A band-filling lower bound for the Kondo lattice model on the triangular tube at n = 3/2

Spin-½ electrons move on an infinite one-dimensional lattice with sites A, B and C in each cell. Each site i also has a localized spin ½, labelled i′. Each cell's bonds, with the far end's cell offset in brackets, are of two types:
  α (legs): A–A(1), B–B(1), C–C(1)
  β (rungs): A–B, A–C, B–C
Each site has four bonds.

  H = −Σ_bonds t T_ij + Σ_sites J_K S_i·S_i′,

with T_ij = Σ_σ (c†_iσ c_jσ + h.c.), n_i = n_i↑ + n_i↓ and S_i the spin at i. Here t = 1 and J_K = 1.5. There are n = 3/2 electrons per site, or 9/2 per cell, and e is the ground-state energy per site. How well does Pauli's principle for composite fermions bound e?

Bounds are rounded outwards (lower ones down, upper ones up). Gaps and percentages come from the printed numbers.

All sites are equivalent, so a ground state averaged over lattice symmetries and spin rotations has ⟨n_iσ⟩ = 3/4. Let F_i = (S_i′·σ)c_i, with σ the Pauli matrices, and y = S_i·S_i′. Summed over spin, c†F = 2y and F†F = (3/4)n_i − 2y. The mean anticommutators are 1 for c and 3/4 − 2⟨y⟩ for F, with no cross term, and ⟨y⟩ ≥ −3/8 makes the latter at most 3/2. For any μ and λ, H − (μ − 3λ/4)N is a quadratic form in (c, F), and each level ε of the hopping matrix gives it the block [[ε − μ, 0.375 + λ/2], [0.375 + λ/2, λ]]. Since 0 ≤ A†A ≤ {A, A†} for any sum A of these operators, the matching block of occupations lies between 0 and diag(1, 3/2). Its least energy f is the sum of the negative eigenvalues of that diagonal matrix times the form's block. They solve E² − τE + D = 0, with τ the product's trace and D its determinant. With both spins,
  e ≥ 1.5μ − 1.125λ + 2 avg f(ε),
where avg is the mean over the levels.

At wave number k the levels solve ε³ + (6 cos k)ε² + (3 + 6 cos 2k)ε + 2 + 2 cos 3k = 0. Let w sum the products of t over the walks of j steps from A to each site. By j:
    1: 1 on A(−1), B, C, A(1). Σw² = 4.
    2: 4 on A; 2 on B(−1), C(−1), B(1), C(1); 1 on A(−2), B, C, A(2). Σw² = 36.
    3: 9 on A(−1), B, C, A(1); 3 on B(−2), C(−2), B(−1), C(−1), B(1), C(1), B(2), C(2); 2 on A; 1 on A(−3), A(3). Σw² = 402.
    4: 36 on A; 24 on B(−1), C(−1), B(1), C(1); 17 on B, C; 16 on A(−2), A(2); 8 on A(−1), A(1); 6 on B(−2), C(−2), B(2), C(2); 4 on B(−3), C(−3), B(3), C(3); 1 on A(−4), A(4). Σw² = 5028.
    5: 101 on B, C; 100 on A(−1), A(1); 55 on 4 sites; 50 on 5 sites including the start; 25 on A(−3), A(3); 20 on A(−2), A(2); 10 on 4 sites; 5 on 4 sites; 1 on A(−5), A(5). Σw² = 67554.
    6: 402 on A; 306 on 4 sites; 261 on B, C; 225 on A(−2), A(2); 180 on A(−1), A(1); 135 on 4 sites; 90 on 4 sites; 40 on A(−3), A(3); 36 on A(−4), A(4); 15 on 4 sites; 6 on 4 sites; 1 on A(−6), A(6). Σw² = 950578.
The moment M_j = avg ε^j is (−1)^j w at the start, and M_2j = Σw². These and longer walks give M_1 = 0, M_2 = 4, M_3 = −2, M_4 = 36, M_5 = −50, M_6 = 402, M_7 = −882 and M_8 = 5028.

A site's |t| add up to 4, so x = ε/4 lies in [−1, 1], and any polynomial p(x) ≤ f there gives a bound. It suffices that p ≤ 0, p ≤ τ and p² − τp + D ≥ 0, which exact root isolation confirms. The mean of x^j is M_j/4^j, shown rounded where it is long.
  μ = 1.3, λ = 0: τ = ε − 1.3, D = −27/128, p = −1.564x² + 3.017x − 1.538, and 1.95 + 2(−1.538 − 1.564 × 0.25) gives e ≥ −1.9080.
  μ = 1.9, λ = −0.1: τ = ε − 2.05, D = −0.15ε + 81/640, p = −0.738x⁴ − 1.353x³ − 0.709x² + 3.919x − 2.053, and 2.9625 + 2(−2.053 − 0.709 × 0.25 − 1.353 × (−0.0312500) − 0.738 × 0.140625) gives e ≥ −1.6210.
  μ = 1.9, λ = −0.1: τ = ε − 2.05, D = −0.15ε + 81/640, p = 1.158x⁶ + 0.854x⁵ − 1.764x⁴ − 1.953x³ − 0.478x² + 4.015x − 2.051, and 2.9625 + 2(−2.051 − 0.478 × 0.25 − 1.953 × (−0.0312500) − 1.764 × 0.140625 + 0.854 × (−25/512) + 1.158 × 0.0981445) gives e ≥ −1.6087.
For the last, with each entry rounded from its exact value:
ε | τ | D | roots | f | p
−4 | −6.050 | 0.727 | −5.927, −0.123 | −6.050 | −6.051
−3 | −5.050 | 0.577 | −4.933, −0.117 | −5.050 | −5.062
−2 | −4.050 | 0.427 | −3.942, −0.108 | −4.050 | −4.053
−1 | −3.050 | 0.277 | −2.956, −0.094 | −3.050 | −3.062
0 | −2.050 | 0.127 | −1.986, −0.064 | −2.050 | −2.051
1 | −1.050 | −0.023 | −1.072, 0.022 | −1.072 | −1.113
2 | −0.050 | −0.173 | −0.442, 0.392 | −0.442 | −0.473
3 | 0.950 | −0.323 | −0.266, 1.216 | −0.266 | −0.282
4 | 1.950 | −0.473 | −0.218, 2.168 | −0.218 | −0.219

Upper bounds come from trial states. Uncorrelated sites, filled at random so as to minimize just the on-site terms, have energy −0.5625. A Fermi sea among frozen local spins (hardly any net spin) gives e ≤ −1.3144. Matrix-product states of bond dimension 16, 40 and 100 give e ≤ −1.2641, −1.3483 and −1.3767. A gap is the distance from a lower bound to −1.3767, relative to the energy −0.5625 + 1.3767 = 0.8142 gained over the uncorrelated sites.

Higher degrees use longer walks:
highest degree allowed | μ | λ | lower bound | gap | seconds
2 | 1.3 | 0 | −1.9080 | 65% | 0.2
4 | 1.9 | −0.1 | −1.6210 | 30% | 0.2
6 | 1.9 | −0.1 | −1.6087 | 28% | 0.3
8 | 1.85 | −0.04 | −1.5458 | 21% | 0.3
12 | 1.83 | −0.05 | −1.5349 | 19% | 0.3
16 | 1.82 | −0.04 | −1.5345 | 19% | 0.5
24 | 1.82 | −0.05 | −1.5341 | 19% | 1

Bounding the two parts of H separately gives −1.2890 for the free band (at degree 24) and −0.5625 for the on-site term, or −1.8515 together, a gap of 58%. The table's last row closes 67% of that. With λ = 0, which leaves out the identity for F†F, degree 24 gives −1.5656 in place of −1.5341.

Anderson's bound instead spreads one cell of H − μN over equivalent terms of an operator h on the sites A0 B0 C0 A1, numbered from 1, and takes its lowest level over all particle numbers. Sites are named by position, so B1 is site B of cell 1. The best weights, at μ = 2.5, round to
  h = −3 T_14 − 2.42(T_12 + T_13)/2 − 0.58 T_23 + 2.38 S_1·S_1′ + 0.11(S_2·S_2′ + S_3·S_3′)/2 + 2.01 S_4·S_4′ − 3.8 n_1 − 1.22(n_2 + n_3)/2 − 2.48 n_4.
With 0, 1, 2, … electrons the lowest levels are about 0.00, −7.83, −13.46, −15.48, −16.55, −16.606, −16.610, −16.610, −15.00. The proved minimum gives e ≥ [−16.6099 + 2.5 × 4.5]/3 ≥ −1.7867.
Below, J_K varies, and new upper bounds are from mean-field states or uncorrelated sites.
J_K | separate parts | degree 24 | cluster | upper bound
0.375 | −1.4296 | −1.3120 | −1.5601 | −1.2854
0.75 | −1.5703 | −1.3665 | −1.6279 | −1.2916
1.5 | −1.8515 | −1.5341 | −1.7867 | −1.3767
3 | −2.4140 | −1.9749 | −2.1940 | −1.3989
6 | −3.5390 | −3.0022 | −3.1889 | −2.2500
The cluster never beats the degree-24 bound here.

Result: −1.5341 ≤ e ≤ −1.3767, a gap of 19%. The lower bound comes from band filling at degree 24, by a separate certificate that is not shown. The best mean-field energy found, −1.3144, is too high by 0.0623 to 0.2197.